The saturation field of the spin-(½, 3/2, ½) Heisenberg diamond chain

Each cell n ∈ ℤ has spins aₙ, bₙ and cₙ of lengths ½, 3/2 and ½ (ħ = 1), and

H = H₀ − h Sᶻ_total, with H₀ = Σₙ [−aₙ·bₙ − aₙ·cₙ − bₙ·aₙ₊₁ − cₙ·aₙ₊₁ + 1.5 bₙ·cₙ].

Bracket h_sat, the least h at which the polarized state is a ground state.

Upper bounds are rounded up, after adding a tiny safety margin.

The polarized state has ⟨H₀⟩ = −2 × 3/4 − 2 × 1/4 + 1.5 × 3/4 = −0.875 per cell. A magnon (one spin lowered by a step) of momentum k costs an eigenvalue of h + T, where the Hermitian matrix T has

T_aa = 4, T_bb = 0.25, T_cc = −1.25, T_ab = −0.5√3 (1 + e^(−ik)), T_ac = −0.5 (1 + e^(−ik)), T_bc = 0.75√3.

With u = cos k, det(h + T) = (h − 2)(h² + 5h − 2u + 2). The largest root in h is the same at every k (a flat band). Below it a magnon lowers the energy, so h_sat ≥ h₁ = 2.

For each spin let ν = s − Sᶻ and β = S⁺/√(2s). Then, summing the quadratic form over sites, H = const + β†(h + T)β + V, with

V = Σₙ [−ν(aₙ)ν(bₙ) − ν(aₙ)ν(cₙ) − ν(bₙ)ν(aₙ₊₁) − ν(cₙ)ν(aₙ₊₁) + 1.5 ν(bₙ)ν(cₙ) + (h + 0.25) ν(bₙ)(ν(bₙ) − 1)/3].

Magnons attract through ν(aₙ)ν(bₙ), ν(aₙ)ν(cₙ), ν(bₙ)ν(aₙ₊₁) and ν(cₙ)ν(aₙ₊₁), so h₁ might not suffice.

From above, H is the sum of the translates of

K = −a₁·b₁ − a₁·c₁ − b₁·a₂ − c₁·a₂ + (3/2) b₁·c₁ − h[(1/2) (aᶻ₁ + aᶻ₂) + bᶻ₁ + cᶻ₁],

whose polarized state lies below all its states with 1, 2, 3 and 4 magnons beyond h ≈ 2.00000, 1.167, 0.811 and 0.619 respectively (no larger number needs more than the highest of these), so h_sat ≤ 2.00001.

So 2 ≤ h_sat ≤ 2.00001, which is within 0.00001 of h₁.

With coupling g on bₙ·cₙ, the cluster a₁…c₂ confirms each h₁ as h_sat to 0.00001:

g | h₁ | reached at
0.75 | 0.5 | every k
2.25 | 3.5 | every k
3 | 5 | every k
4.5 | 8 | every k